Density-matrix conditions for a seven-site cluster with 14 bonds in the Hubbard model

The seven sites have one orbital each, and the 14 bonds are 1–2–…–7, 1–7, 2–4, 2–5, 2–6, 3–7, 4–6, 4–7 and 5–7. The Hamiltonian is H = −t Σ hᵢⱼ + U Σ nᵢ↑nᵢ↓, where hᵢⱼ = Σσ (c†ᵢσ cⱼσ + h.c.) hops along a bond. Here t = 1 and U = 6, so energies are in units of t.

We bound E₀, the lowest energy of this finite lattice model with five electrons and any spin, by minimizing ⟨H⟩ under conditions that every two-electron density matrix obeys. The dual solutions are verified in interval arithmetic.

Bounds are rounded outwards (lower ones down, upper ones up). Gaps, gains and their percentages come from the printed numbers, and those marked ≤ are rounded up.

The one-electron levels are −4.228, −0.517, −0.254, 0, 1, 1.370 and 2.629, so five free electrons leave an open shell, with one in the orbital at −0.254. The best determinant found gives E₀ ≤ −6.592 and a Lanczos vector of spin 1/2 over 735 determinants gives E₀ ≤ −7.260, a correlation energy of 0.668.

Averaged over spin rotations and the four permutations of the sites that preserve H, the one- and two-electron density matrices have 287 distinct entries, which fix ⟨H⟩ and are tied by ⟨Σnᵢ⟩ = 5 and ⟨c†c(Σnᵢ − 5)⟩ = 0. Condition D asks for ⟨A†A⟩ ≥ 0 for every combination A of products cc, which gives blocks of 28 singlet and 21 triplet pairs. Alone, it lets all 10 electron pairs take the ground state of two electrons with the one-body terms divided by 4. That energy is at least −1.8260 for a singlet and −1.1865 for a triplet, so E₀ ≥ 10×(−1.8260) = −18.2600. This puts 4.57 electrons in one orbital.

Q does the same for c†c†, and G for c†c less a constant, with 49 charge and 49 spin operators. T1 and T2 ask for ⟨A†A + AA†⟩ ≥ 0 with A made of ccc or of c†cc, in which three-electron terms cancel; T2 has 343 spin-½ and 147 spin-3/2 operators. Symmetry splits the blocks further.

conditions | largest block | seconds | E₀ ≥ | gap/correlation energy
DQ | 17 | 0.1 | −8.416 | 173%
DG | 27 | 0.2 | −7.688 | 64%
DQG | 27 | 0.3 | −7.672 | 62%
DQG + T1 | 50 | 0.5 | −7.573 | 47%
DQG + T2 terms within a bond | 44 | 0.3 | −7.660 | 60%
DQG + T2 terms on any two sites | 71 | 0.4 | −7.651 | 59%
DQG + T1 + T2 | 155 | 2.9 | −7.411 | 23%
DQG at Sᶻ = ½, without the spin average | 53 | 1.0 | −7.568 | 46%

The optima found violate the missing conditions by these lowest eigenvalues, for A with a unit vector of coefficients over distinct products of spin orbitals.

optimum | Q (singlet, triplet) | G (charge, spin) | T1 (spin ½, 3/2) | T2 (spin ½, 3/2)
D | −1.4, −1.4 | −0.73, −6.9 | −1.4, −1.4 | −6.9, −6.9
DQ | imposed | −0.18, −0.22 | −0.12, −0.054 | −0.29, −0.28
DG | −0.032, ≥ 0 | imposed | −0.095, −0.011 | −0.082, −0.029
DQG | imposed | imposed | −0.089, −0.010 | −0.076, −0.030
DQG + T1 | imposed | imposed | imposed | −0.028, −0.028

A most violated T2 operator at the DQG optimum has 0.1%, 67.5% and 32.4% of its weight on one, two and three sites. Of the 0.261 that T1 and T2 gain together, T1 alone brings 38% and T2 within bonds 5%. Taking one block out of DQG lowers its unrounded bound by 1.346 for D's singlets, 0.403 for G's spin block, 0.093 for G's charge block, 0.024 for D's triplets and 0.017 for Q's singlets, and by under 0.001 for Q's triplets. Some of the uncertified optimal moments compare with the symmetry-averaged trial state's as follows.

moment | DQ | DQG | all five | trial state
⟨n₁⟩ | 0.844 | 0.847 | 0.859 | 0.853
⟨n₂⟩ | 0.736 | 0.767 | 0.774 | 0.808
⟨n₃⟩ | 0.805 | 0.800 | 0.817 | 0.842
⟨n₄⟩ | 0.587 | 0.565 | 0.559 | 0.530
⟨n₅⟩ | 0.646 | 0.627 | 0.608 | 0.579
⟨n₁↑n₁↓⟩ | 0.004 | 0.006 | 0.007 | 0.005
⟨n₂↑n₂↓⟩ | 0.007 | 0.022 | 0.032 | 0.041
⟨n₃↑n₃↓⟩ | 0.006 | 0.013 | 0.016 | 0.020
⟨n₄↑n₄↓⟩ | 0.005 | 0.018 | 0.025 | 0.030
⟨n₅↑n₅↓⟩ | 0.008 | 0.020 | 0.024 | 0.028
⟨h₁₂⟩ | 0.593 | 0.536 | 0.503 | 0.458
⟨h₂₃⟩ | 0.601 | 0.524 | 0.489 | 0.444
⟨h₂₄⟩ | 0.629 | 0.604 | 0.608 | 0.622
⟨h₂₅⟩ | 0.433 | 0.465 | 0.490 | 0.512
⟨h₃₄⟩ | 0.600 | 0.631 | 0.656 | 0.649
⟨S₁·S₂⟩ | −0.042 | −0.061 | −0.025 | 0.093
⟨S₂·S₃⟩ | −0.211 | −0.162 | −0.169 | −0.272
⟨S₂·S₄⟩ | −0.122 | −0.088 | −0.077 | −0.057
⟨S₂·S₅⟩ | −0.070 | −0.061 | −0.069 | −0.086
natural occupation 2 | 1.477 | 1.236 | 1.193 | 1.180
natural occupation 3 | 0.706 | 0.828 | 0.874 | 1.000
natural occupation 4 | 0.666 | 0.806 | 0.814 | 0.794

As the electron number N varies, the first three rungs give these lower bounds.

N | best determinant | trial spin | E₀ ≤ | DQ | DG | DQG | last gap/correlation energy
2 | −7.49953 | 0 | −7.83027 | −7.83028 | −7.83028 | −7.83028 | ≤0.01%
3 | −7.607 | 1/2 | −8.044 | −8.497 | −8.128 | −8.121 | 18%
4 | −7.344 | 0 | −7.919 | −8.661 | −8.130 | −8.119 | 35%
5 | −6.592 | 1/2 | −7.260 | −8.416 | −7.688 | −7.672 | 62%
6 | −5.037 | 0 | −5.849 | −7.602 | −6.591 | −6.542 | 85%
7 | −3.186 | 1/2 | −3.598 | −5.425 | −4.416 | −4.268 | 163%